Ising model on the compressed body-centred tetragonal lattice, with J₁, J₂, J₃, J₄ and J₅

The infinite compressed body-centred tetragonal lattice consists of the integer points (x, y, z) with all three coordinates even or all odd, with metric R² = 2x² + 2y² + z². Each site has a spin σ = ±1, and H = Σ J σᵢσⱼ, counting each pair once, with couplings labelled by symmetry class.

class | R² | example | pairs per site
1 | 4 | (0,0,0) to (0,0,2) | 1
2 | 5 | (0,0,0) to (1,1,1) | 4
3 | 8 | (0,0,0) to (2,0,0) | 2
4 | 12 | (0,0,0) to (2,0,2) | 4
5 | 13 | (0,0,0) to (1,1,3) | 4

Bound the ground-state energy per site, E₀, for (J₁, J₂, J₃, J₄, J₅) = (6, −1, −3, −2, 3), (5, −1, 2, 1, 1), (3, 1, 1, 1, −1), (3, −3, 3, 1, 2) and (10, 9, 2, −1, −2).

With spatial averages C = ⟨σᵢσⱼ⟩, the energy per site is E = J₁C₁ + 4J₂C₂ + 2J₃C₃ + 4J₄C₄ + 4J₅C₅. An inequality that holds in every state of a small cluster can be averaged over all the cluster's symmetry images. That makes it a linear constraint on these moments in any configuration, periodic or not. Below, a, b, c, … are the values on a cluster's sites, in order, and brackets give the classes of their pairs. Each step adds a constraint that the last optimum violates, and minimizes E again. The steps were picked from a wider search, with the final certificate known.

For (6, −1, −3, −2, 3), E = 6C₁ − 4C₂ − 6C₃ − 8C₄ + 12C₅. Term by term, E ≥ −36 at the moments (C₁, C₂, C₃, C₄, C₅) = (−1, 1, 1, 1, −1).
On the right triangle a (0,0,0), b (2,0,0), c (0,0,2) [ac in class 1; ab in 3; bc in 4], ⟨(a−b+c)²⟩ = 3 + 2C₁ − 2C₃ − 2C₄ ≥ 1, as the sum is odd, so L₁ = 1 + C₁ − C₃ − C₄ ≥ 0. It was −2 at the last optimum; now linear programming gives E ≥ −24 at (−1, 1, −1, 1, −1).
On the triangle a (0,0,0), b (2,0,0), c (1,1,3) [ab in 3; ac, bc in 5], (a+b+c)² ≥ 1 gives L₂ = 1 + C₃ + 2C₅ ≥ 0. It was −2, but (1, 1, 1, 1, −1) still reaches −24.
On (0,0,−2), (0,0,0), (1,1,1) [ab in 1; bc in 2; ac in 5], (a−b+c)² ≥ 1 gives L₃ = 1 − C₁ − C₂ + C₅ ≥ 0. It was −2; now E ≥ −20 at (−1, 1, 1, −1, −1).
On (0,0,0), (1,1,1), (2,0,2) [ab, bc in 2; ac in 4], (a−b+c)² ≥ 1 gives L₄ = 1 − 2C₂ + C₄ ≥ 0. It was −2; now E ≥ −56/3 at (−1/3, 1/3, 1, −1/3, −1).
The certificate is E + 56/3 = (26/3)L₁ + (8/3)L₂ + (8/3)L₃ + (2/3)L₄ + 4(1 + C₅), in which no term is negative. From above, a search of periodic cells suggests σ = −1 only where z ≡ 0, 1, 2 mod 6 (6-site cell). Per cell 4 of 6, 8 of 24, 0 of 12, 16 of 24 and 24 of 24 pairs are antiparallel, which matches the optimum, so E₀ = −56/3.
Relative to the ordering energy (a uniformly random configuration’s energy minus this one’s), 56/3, the gap went 93%, 29%, 29%, 7.1%, 0, and dropping one constraint reopens it to 93% (L₁), 29% (L₂), 29% (L₃) or 7.1% (L₄). For general couplings the multipliers are (J₁ − 4J₂ − 8J₄)/3 on L₁, (J₁ − 4J₂ + 6J₃ − 8J₄)/3 on L₂, (−2J₁ − 4J₂ − 8J₄)/3 on L₃, (J₁ − 4J₂ + 4J₄)/3 on L₄ and 4J₂ − 4J₃ + 8J₄ + 4J₅ on (1 + C₅). Varying J₂ alone, the proof holds for −2 ≤ J₂ ≤ −1/2. Above −1/2 the structure is beaten by σ = −1 only where x ≡ 0 mod 2 (2-site cell), with moments (1, −1, 1, 1, −1).

For (5, −1, 2, 1, 1), E = 5C₁ − 4C₂ + 4C₃ + 4C₄ + 4C₅. With L₁ to L₄, E ≥ −13 at (−1, 0, −1, −1, 0).
On the sites of L₁, (a+b+c)² ≥ 1 gives L₅ = 1 + C₁ + C₃ + C₄ ≥ 0. It was −2; now E ≥ −9 at (−1, 1, −1, 1, 0).
On (0,0,0), (1,1,1), (0,0,2) [ac in 1; ab, bc in 2], (a−b+c)² ≥ 1 gives L₆ = 1 + C₁ − 2C₂ ≥ 0. It was −2, but (−1, 0, 1, −1, −1) still reaches −9.
On the sites of L₃, (a+b+c)² ≥ 1 gives L₇ = 1 + C₁ + C₂ + C₅ ≥ 0. It was −1; now E ≥ −39/5 at (−3/5, 1/5, 1/5, −3/5, −3/5).
On a (0,0,0), b (2,0,0), c (1,1,1), d (0,0,2), e (2,0,2) [ad, be in 1; ac, bc, cd, ce in 2; ab, de in 3; ae, bd in 4], ⟨(a+b−c+d+e)²⟩ = 5 + 4C₁ − 8C₂ + 4C₃ + 4C₄ ≥ 1, so L₈ = 1 + C₁ − 2C₂ + C₃ + C₄ ≥ 0. It was −2/5; now E ≥ −7 at (−1/3, 0, 1/3, −1, −2/3).
On a (0,0,0), b (2,0,0), c (0,0,2), d (1,−1,3), e (1,1,3) [ac in 1; cd, ce in 2; ab, de in 3; bc in 4; ad, ae, bd, be in 5], ⟨(a+b+c+d+e)²⟩ = 5 + 2C₁ + 4C₂ + 4C₃ + 2C₄ + 8C₅ ≥ 1, so L₉ = 2 + C₁ + 2C₂ + 2C₃ + C₄ + 4C₅ ≥ 0. It was −4/3; now E ≥ −31/5 at (−3/5, 1/5, 3/5, −3/5, −3/5).
The certificate is E + 31/5 = (3/5)L₄ + (8/5)L₇ + (14/5)L₈ + (3/5)L₉. Take σ = −1 only where 5x + 5y + 2z ≡ 0, 2, 4, 12, 14 mod 20 (10-site cell). Per cell 8 of 10, 16 of 40, 4 of 20, 32 of 40 and 32 of 40 pairs are antiparallel, which matches the optimum, so E₀ = −31/5.
Relative to the ordering energy, 31/5, the gap went 110%, 45%, 45%, 26%, 13%, 0, and dropping one constraint reopens it to 4.8% (L₄), 13% (L₇), 13% (L₈) or 13% (L₉). The simpler choice of σ = −1 only where x + y − 2z ≡ 0, 2, 4 mod 12 (6-site cell) has moments (−1/3, 1/3, 1/3, −1/3, −2/3), so the certificate's nonzero term is L₇ = 1/3, and it lies (8/5)·(1/3) = 8/15 above the lower bound.

For (3, 1, 1, 1, −1), E = 3C₁ + 4C₂ + 2C₃ + 4C₄ − 4C₅. With L₁ to L₉, E ≥ −13 at (−1, −1, 1, −1, 1).
On the sites of L₄, (a+b+c)² ≥ 1 gives L₁₀ = 1 + 2C₂ + C₄ ≥ 0. It was −2; now E ≥ −9 at (−1, −1, −1, 1, 1).
On the sites of L₂, (a+b−c)² ≥ 1 gives L₁₁ = 1 + C₃ − 2C₅ ≥ 0. It was −2, but (−1, 0, 1, −1, 1) still reaches −9.
On the sites of L₃, (a+b−c)² ≥ 1 gives L₁₂ = 1 + C₁ − C₂ − C₅ ≥ 0. It was −1; now E ≥ −7 at (−1, −1/2, 0, 0, 1/2).
On the sites of L₆, (a+b+c)² ≥ 1 gives L₁₃ = 1 + C₁ + 2C₂ ≥ 0. It was −1, but (−3/5, −1/5, 1/5, −3/5, 3/5) still reaches −7.
On the sites of L₉, ⟨(a+b+c−d−e)²⟩ = 5 + 2C₁ − 4C₂ + 4C₃ + 2C₄ − 8C₅ ≥ 1, so L₁₄ = 2 + C₁ − 2C₂ + 2C₃ + C₄ − 4C₅ ≥ 0. It was −4/5; now E ≥ −45/7 at (−5/7, −1/7, 3/7, −5/7, 3/7).
On a (1,1,−1), b (0,0,0), c (2,0,0), d (0,0,2), e (2,0,2) [bd, ce in 1; ab, ac in 2; bc, de in 3; be, cd in 4; ad, ae in 5], ⟨(b+c+d+e−a)²⟩ = 5 + 4C₁ − 4C₂ + 4C₃ + 4C₄ − 4C₅ ≥ 1, so L₁₅ = 1 + C₁ − C₂ + C₃ + C₄ − C₅ ≥ 0. It was −2/7; now E ≥ −31/5 at (−3/5, −1/5, 3/5, −3/5, 3/5).
The certificate is E + 31/5 = (13/5)L₁₀ + (4/5)L₁₂ + (4/5)L₁₃ + (3/5)L₁₄ + (4/5)L₁₅. Take σ = −1 only where 3x + 3y − 2z ≡ 0, 2, 6, 8, 14 mod 20 (10-site cell). Per cell 8 of 10, 24 of 40, 4 of 20, 32 of 40 and 8 of 40 pairs are antiparallel, which matches the optimum, so E₀ = −31/5.
Relative to the ordering energy, 31/5, the gap went 110%, 45%, 45%, 13%, 13%, 3.7%, 0, and dropping one constraint reopens it to 29% (L₁₀), 3.7% (L₁₂), 13% (L₁₃), 4.8% (L₁₄) or 3.7% (L₁₅). For general couplings the multipliers are (2J₂ + 16J₄ − J₁ − 8J₃ − 6J₅)/5 on L₁₀, (2J₁ − 4J₂ − 14J₃ + 8J₄ − 8J₅)/5 on L₁₂, (2J₁ + 6J₂ + 6J₃ − 12J₄ + 2J₅)/5 on L₁₃, (2J₂ + 2J₃ − J₁ − 4J₄ − 6J₅)/5 on L₁₄ and (2J₁ − 4J₂ + 6J₃ + 8J₄ + 12J₅)/5 on L₁₅. Varying J₃ alone, the proof holds for 1/3 ≤ J₃ ≤ 9/7. Below 1/3 the structure is beaten by σ = −1 only where z ≡ 0 mod 3 (3-site cell), with moments (−1/3, −1/3, 1, −1/3, 1).

For (3, −3, 3, 1, 2), E = 3C₁ − 12C₂ + 6C₃ + 4C₄ + 8C₅. With L₁ to L₁₅, E ≥ −10 at (0, 1/2, 0, 0, −1/2).
On a (0,0,0), b (2,0,0), c (1,−1,1), d (1,1,1), e (0,0,2) [ae in 1; ac, ad, bc, bd, ce, de in 2; ab, cd in 3; be in 4], ⟨(a+b−c−d+e)²⟩ = 5 + 2C₁ − 12C₂ + 4C₃ + 2C₄ ≥ 1, so L₁₆ = 2 + C₁ − 6C₂ + 2C₃ + C₄ ≥ 0. It was −1; now E ≥ −29/3 at (−1/3, 1/3, 1/3, −1/3, −2/3).
The certificate is E + 29/3 = 4L₂ + (7/3)L₄ + (4/3)L₆ + (4/3)L₈ + (1/3)L₁₆. Take σ = −1 only where x + y − 2z ≡ 0, 2, 4 mod 12 (6-site cell). Per cell 4 of 6, 8 of 24, 4 of 12, 16 of 24 and 20 of 24 pairs are antiparallel, which matches the optimum, so E₀ = −29/3.
Relative to the ordering energy, 29/3, the gap went 3.4%, 0, and dropping one constraint reopens it to 5.5% (L₂), 9.7% (L₄), 5.5% (L₆) or 3.4% (L₁₆). Dropping just L₈ costs nothing. As C₅ = −2/3 + (1/2)L₂ + (1/3)L₄ + (1/3)L₆ − (1/6)L₈ − (1/6)L₁₆, any configuration within ε of E₀ has −2/3 − (1/2)ε ≤ C₅ ≤ −2/3 + (1/4)ε.

For (10, 9, 2, −1, −2), E = 10C₁ + 36C₂ + 4C₃ − 4C₄ − 8C₅. With L₁ to L₁₆, E ≥ −34 at (1, −1, −1, 1, 0).
On the sites of L₃, (b+c−a)² ≥ 1 gives L₁₇ = 1 − C₁ + C₂ − C₅ ≥ 0. It was −1; now E ≥ −86/3 at (1/3, −2/3, −1, 1, 0).
On (0,0,−2), (2,0,0), (1,1,1) [bc in 2; ab in 4; ac in 5], (b+c−a)² ≥ 1 gives L₁₈ = 1 + C₂ − C₄ − C₅ ≥ 0. It was −2/3; now E ≥ −278/11 at (3/11, −7/11, −9/11, 3/11, 1/11).
On (0,0,0), (2,0,0), (1,1,1) [ac, bc in 2; ab in 3], (a+b+c)² ≥ 1 gives L₁₉ = 1 + 2C₂ + C₃ ≥ 0. It was −12/11; now E ≥ −22 at (0, −1/2, 0, 0, 1/2).
On a (0,0,−2), b (0,0,0), c (2,0,0), d (1,−1,1), e (1,1,1) [ab in 1; bd, be, cd, ce in 2; bc, de in 3; ac in 4; ad, ae in 5], ⟨(b+c+d+e−a)²⟩ = 5 − 2C₁ + 8C₂ + 4C₃ − 2C₄ − 4C₅ ≥ 1, so L₂₀ = 2 − C₁ + 4C₂ + 2C₃ − C₄ − 2C₅ ≥ 0. It was −1; now E ≥ −142/7 at (−1/7, −3/7, 3/7, −1/7, 5/7).
On the sites of L₉, ⟨(c+d+e−a−b)²⟩ = 5 − 2C₁ + 4C₂ + 4C₃ − 2C₄ − 8C₅ ≥ 1, so L₂₁ = 2 − C₁ + 2C₂ + 2C₃ − C₄ − 4C₅ ≥ 0. It was −4/7; now E ≥ −20 at (0, −1/2, 1/2, 0, 1/2).
The certificate is E + 20 = 13L₁₃ + L₁₇ + 2L₁₈ + (3/2)L₂₀ + (1/2)L₂₁. Take σ = −1 only where 3x − z ≡ 0, 2 mod 8 (4-site cell). Per cell 2 of 4, 12 of 16, 2 of 8, 8 of 16 and 4 of 16 pairs are antiparallel, which matches the optimum, so E₀ = −20.
Relative to the ordering energy, 20, the gap went 70%, 43%, 26%, 10%, 1.4%, 0, and dropping one constraint reopens it to 60% (L₁₃), 3.3% (L₁₈), 6.0% (L₂₀) or 1.4% (L₂₁). Dropping just L₁₇ costs nothing. The simpler choice of σ = −1 only where x ≡ 0 mod 2 (2-site cell) has moments (1, −1, 1, 1, −1), so the certificate's nonzero term is L₂₁ = 4, and it lies (1/2)·4 = 2 above the lower bound.

The searches whose results were kept took 2 s.